Delsarte–Yudin bounds for 212 particles on the sphere S² with the inverse-cube repulsion 1/r³

N = 212 classical particles lie on the unit sphere in ℝ³, and r is the chord between two. The energy E sums 1/r³ over all 22366 pairs, and E₀ is its minimum.

Bounds are rounded outwards (lower ones down, upper ones up). Gaps come from the printed bounds.

With t = x·y = 1 − r²/2, a pair has f(t) = 1/(2 − 2t)^(3/2). The zonal polynomials of S² are P₁ = t, P₂ = (3t² − 1)/2, P₃ = (5t³ − 3t)/2, P₄ = (35t⁴ − 30t² + 3)/8, P₅ = (63t⁵ − 70t³ + 15t)/8, P₆ = (231t⁶ − 315t⁴ + 105t² − 5)/16, P₇ = (429t⁷ − 693t⁵ + 315t³ − 35t)/16, … By the addition theorem, each structure factor S_k = 1 + (1/106) Σ_pairs P_k(t) is a sum of squares. For h = Σ c_k P_k,
E = 22472 c₀ − 106 h(1) + Σ_pairs (f − h) + 106 Σ_(k≥1) c_k S_k,
so E₀ ≥ 22472 c₀ − 106 h(1) if h ≤ f and c₁, c₂, … ≥ 0.

Where should h touch f? The uniform moments are ⟨t^j⟩ = 0, 1/3, 0, 1/5, 0, 1/7, 0, 1/9, 0, … If S₁ to S_m vanished, a particle's 211 partners would have Σ t^j = 212⟨t^j⟩ − 1 = −1, 209/3, −1, 207/5, −1, 205/7, −1, 203/9, −1, … up to j = m. Rule m, the Gauss or Radau quadrature for these sums, puts w partners at each root t of a polynomial. As f's derivatives are nonnegative, its Hermite interpolant there is an h ≤ f. Each has c_k ≥ 0, and proves E₀ ≥ 106 Σ w f. The last column is the rule's own 1 + Σ w P_(m+1)(t), which no real configuration can make negative. The table skips some m, and its entries are calculated from the unrounded t and w.
m | polynomial | t (w) | f(t) | lower bound | S_(m+1)
1 | 211t + 1 | −0.005 (211) | 0.3511 | 7851 | −104
2 | (t + 1)(315t − 103) | −1 (52.75), 0.327 (158.25) | 0.1250, 0.6403 | 11440 | −116
3 | 312t² + 3t − 103 | −0.579 (105.49), 0.570 (105.51) | 0.1781, 1.253 | 16004 | −80
4 | (t + 1)(515t² − 200t − 103) | −1 (23.44), −0.293 (108.12), 0.682 (79.44) | 0.1250, 0.2404, 1.969 | 19646 | −86
6 | (t + 1)(875t³ − 360t² − 375t + 72) | −1 (13.18), −0.577 (69.36), 0.175 (81.88), 0.814 (46.57) | 0.1250, 0.1784, 0.4719, 4.401 | 27306 | −71
7 | 1715t⁴ + 35t³ − 1455t² − 15t + 144 | −0.862 (36.68), −0.343 (68.77), 0.333 (68.78), 0.852 (36.77) | 0.1392, 0.2271, 0.6491, 6.197 | 31083 | −59
17 | degree 9 | −0.968 (8.54), −0.837 (18.99), …, 0.601 (27.43), 0.822 (19.1), 0.955 (9.12) | 0.1280, 0.1420, …, 1.400, 4.705, 37.63 | 55114 | −37
26 | degree 14 | −1 (1.02), −0.965 (6.2), …, 0.765 (14.79), 0.886 (10.69), 0.966 (6.1) | 0.1250, 0.1284, …, 3.113, 9.197, 55.34 | 59652 | −2.4
27 | degree 14 | −0.991 (2.42), −0.950 (6.45), …, 0.766 (14.75), 0.886 (10.67), 0.966 (6.09) | 0.1258, 0.1298, …, 3.118, 9.205, 55.35 | 59655 | 28
At m = 28, the rule has a root outside (−1, 1). Rule 27 has S₂₉ = 15, S₃₀ = −22, S₃₁ = 2.4, S₃₂ = −3.2, S₃₃ = 0.062.

For an explicit h of degree 6, round the nodes to −1, −0.6, −0.6, 0.2, 0.2, 0.8, 0.8 (doubled where h is tangent). Calculated unrounded and shown to 5 decimals, f's divided differences are
order 0: 0.125, 0.17469, 0.17469, 0.49411, 0.49411, 3.95285, 3.95285
order 1: 0.12423, 0.16377, 0.39927, 0.92645, 5.76457, 29.64635
order 2: 0.09886, 0.29436, 0.65898, 8.06353, 39.80297
order 3: 0.16292, 0.45577, 5.28897, 52.89907
order 4: 0.24404, 3.45229, 34.00721
order 5: 1.78236, 21.82495
order 6: 11.13477
h = 0.125 + 0.12423(t + 1) + 0.09886(t + 1)(t + 0.6) + 0.16292(t + 1)(t + 0.6)² + 0.24404(t + 1)(t + 0.6)²(t − 0.2) + 1.78236(t + 1)(t + 0.6)²(t − 0.2)² + 11.13477(t + 1)(t + 0.6)²(t − 0.2)²(t − 0.8)
= 0.24702 + 1.29005t + 1.07609t² − 6.43905t³ − 4.56475t⁴ + 12.91713t⁵ + 11.13477t⁶
= 1.28345 + 2.96254 P₁ + 3.41124 P₂ + 3.16533 P₃ + 2.42721 P₄ + 1.64027 P₅ + 0.77124 P₆.
Here f − h = (t + 1)(t + 0.6)²(t − 0.2)²(t − 0.8)² f⁽⁷⁾(ξ)/5040 ≥ 0, h(1) = 15.6613 and E₀ ≥ 27181.

Rule 27 violates S₃₀ ≥ 0. Linear programs go further, with h ≤ f proved in interval arithmetic.
degree | k > 27 held at S_k ≈ 0 | nearest shells t (w) with w ≥ 0.01, uncertified | lower bound | next S_k ≤ −0.002 (k ≤ 64) | seconds
30 | 30 | 0.766 (14.71), 0.886 (10.66), 0.966 (6.09) | 59657 | S₃₁ = −12 | 0.3
31 | 29, 30, 31 | 0.766 (14.67), 0.886 (10.65), 0.966 (6.09) | 59659 | S₃₂ = −17 | 0.3
32 | 29, 30, 31, 32 | 0.768 (14.49), 0.887 (10.6), 0.966 (6.08) | 59665 | S₃₃ = −15 | 0.3
33 | 29, 30, 31, 32, 33 | 0.769 (14.27), 0.887 (10.55), 0.966 (6.08) | 59671 | S₃₄ = −21 | 0.2
64 | 29, 30, 31, 32, 33, 34, 35, 36, 37, 38, 39, 40, 41, 42, 43, 44, 45, 47, 49, 50, 51, 52, 53, 57, 58, 59, 60, 61, 62, 63, 64 | 0.867 (5.83), 0.899 (5.68), 0.966 (5.93) | 59772 | – | 0.5

The best of 533 numerical descents has, numerically, the point group I, 5 kinds of site (60 + 60 + 60 + 20 + 12) and the Delaunay coordinations 5 (×12), 6 (×200), with t from −1 to 0.970. Its verified energy gives 59772 ≤ E₀ ≤ 60038. Relative to the upper bound, the gap is 87% at degree 1, 81% at 2, 73% at 3, 67% at 4, 55% at 6, 48% at 7, 8.2% at 17, 0.64% at 26, 0.64% at 27, 0.63% at 30, 0.63% at 31, 0.62% at 32, 0.61% at 33 and 0.44% at 64.

Of the remaining gap of 266, Σ (f − h) supplies 57.6% (all shares are uncertified, and from unrounded values). Here the trial's pairs are assigned to the relaxed optimum's nearest shell in t, for the first 7 of 29:
r | partners, relaxed | partners, trial | share of gap
0.261 | 5.93 | 5.94 | 49.6%
0.449 | 5.68 | 5.94 | 3.0%
0.516 | 5.83 | 5.66 | 0.5%
0.677 | 10.8 | 11.32 | 0.4%
0.761 | 5.60 | 5.38 | under 0.1%
0.880 | 8.19 | 6.23 | under 0.1%
0.917 | 7.55 | 9.62 | under 0.1%
The S_k supply 42.4%, with 21.5% from those that the next table leaves out. Forbidding P_k at degree 64 adds the last column to the relative gap. A 0 means zero within the solvers' tolerance.
k | c_k | relaxed S_k | trial S_k | share of gap | loss
1 | 10.9 | 0 | 0 | 0% | 93%
2 | 16.0 | 0 | 0 | 0% | 84%
6 | 23.7 | 0 | 0.0048 | 4.6% | 55%
21 | 1.70 | 0 | 0.067 | 4.5% | 2.5%
25 | 0.119 | 0 | 0.78 | 3.7% | 0.18%
26 | 0 | 0.28 | 4.7 | 0% | 0
27 | 0 | 17 | 11 | 0% | 0
28 | 0 | 5.6 | 3.9 | 0% | 0
29 | 0.0728 | 0 | 0 | 0% | 0.053%
30 | 0.112 | 0 | 1.8 | 8.1% | 0.11%

No slack term can exceed the gap, so a ground state has every r ≥ 0.12 (by interval bounds on the last f − h; the trial's least is 0.244) and S₁ ≤ 266/(106c₁) ≤ 0.24, or |Σx| ≤ 7.2.